Torsional levels of benzyl fluoride

Let φ be the C–C–C–F dihedral angle of benzyl fluoride (SMILES FCc1ccccc1). In cm⁻¹, on 2π-periodic functions,

H = −(d/dφ)F(d/dφ) + V, F = 1.05 + 0.06 cos 2φ,
V = 71 + 64 cos 2φ + 2 cos 4φ + 9 cos 6φ.

V was fitted to MP2/def2-TZVP energies along a relaxed scan (rms error under 0.5 cm⁻¹ before rounding), and F to the inverse reduced moment of inertia; the rounded numbers define H. Let E₀ < E₁ < … be the levels whose states are even in φ and have period π. Bound the ground level E₀ and the spacings above it, and find what they prove about the shape of benzyl fluoride. All claims are about this model, not about experiment.

Bounds, including derived ones, the tabulated min U and any figure marked "at least", are rounded outwards (lower ones down, upper ones up). Percentages come from the printed numbers.

Between 0° and 90°, V peaks at 0° (146.0). The well at 90° has V = 0.00 and V″ = 548.00, so its harmonic quantum is √(2·0.99000·548.00) = 32.94 and its harmonic ground level 16.47.

For any S(φ), Barta's inequality with exp S gives E₀ ≥ min U, where U = V − (FS′)′ − FS′². A cosine series S makes U a polynomial in cos 2φ, whose minimum is checked by Sturm's theorem.

S = −3.58 cos 2φ gives U ≈ 44.086 + 48.195 cos 2φ + 28.055 cos 4φ + 9.769 cos 6φ, with the minima 14.174 at 51° and 14.177 at 90°.

S = −3.0964 cos 2φ + 0.1802 cos 4φ gives a U with the minima 15.1163 at 72° and 15.1161 at 90°.

S = −3.5597 cos 2φ − 0.00448 cos 4φ − 0.031598 cos 6φ gives a U with the minima 15.14940 at 65° and 15.14935 at 82°.

cosines in S | best min U found | distance to the upper bound 15.157346, relative to the zero-point energy 15.2 | time
1 | 14.17 | 6.5% | 80 ms
2 | 15.116 | 0.27% | 100 ms
3 | 15.1493 | 0.053% | 200 ms
4 | 15.1561 | 0.0082% | 200 ms
6 | 15.157285 | 0.00040% | 400 ms

Excited levels need another argument. Keep cos mφ for even m ≤ M. Within the omitted waves H ≥ 0.99m², and only the first 3 of them couple back, so a finite matrix bounds every level from below. That floor passes E₁ only from m ≈ √(63.53/0.99) = 8.0. The upper ends are Ritz values, and the results after this table use M = 24.

M | E₀ | E₁ | time
8 | [15.03, 15.31] | [60.6, 64.9] | 5 ms
12 | [15.1564, 15.1596] | [63.508, 63.568] | 7 ms
16 | [15.157341, 15.157360] | [63.52911, 63.52957] | 8 ms
20 | [15.157345, 15.157346] | [63.529221, 63.529223] | 8 ms
24 | [15.157345, 15.157346] | [63.529221, 63.529222] | 10 ms

In this table Barta's bound with 4 cosines is passed at M = 12. The lowest harmonic level, 16.47, is too high by at least 1.3.

With E₁ in [63.529221, 63.529222], the spacing E₁ − E₀ is 48.371 to 48.372. The same truncation works in the other sectors, where the bounds are subtracted before rounding. Among sin mφ with even m, the lowest level is 27.180 to 27.181 above E₀. Among cos mφ with odd m, the lowest level is 27.180 to 27.181 above E₀. Among sin mφ with odd m, the lowest level is 4.584×10⁻⁸ to 4.670×10⁻⁸ above E₀. E₀ is about 130.8 below the lowest peak, at 0°.

Gaps and ratios use the printed bounds unless stated. Intermediate decimals and uncertified values are each rounded from full precision.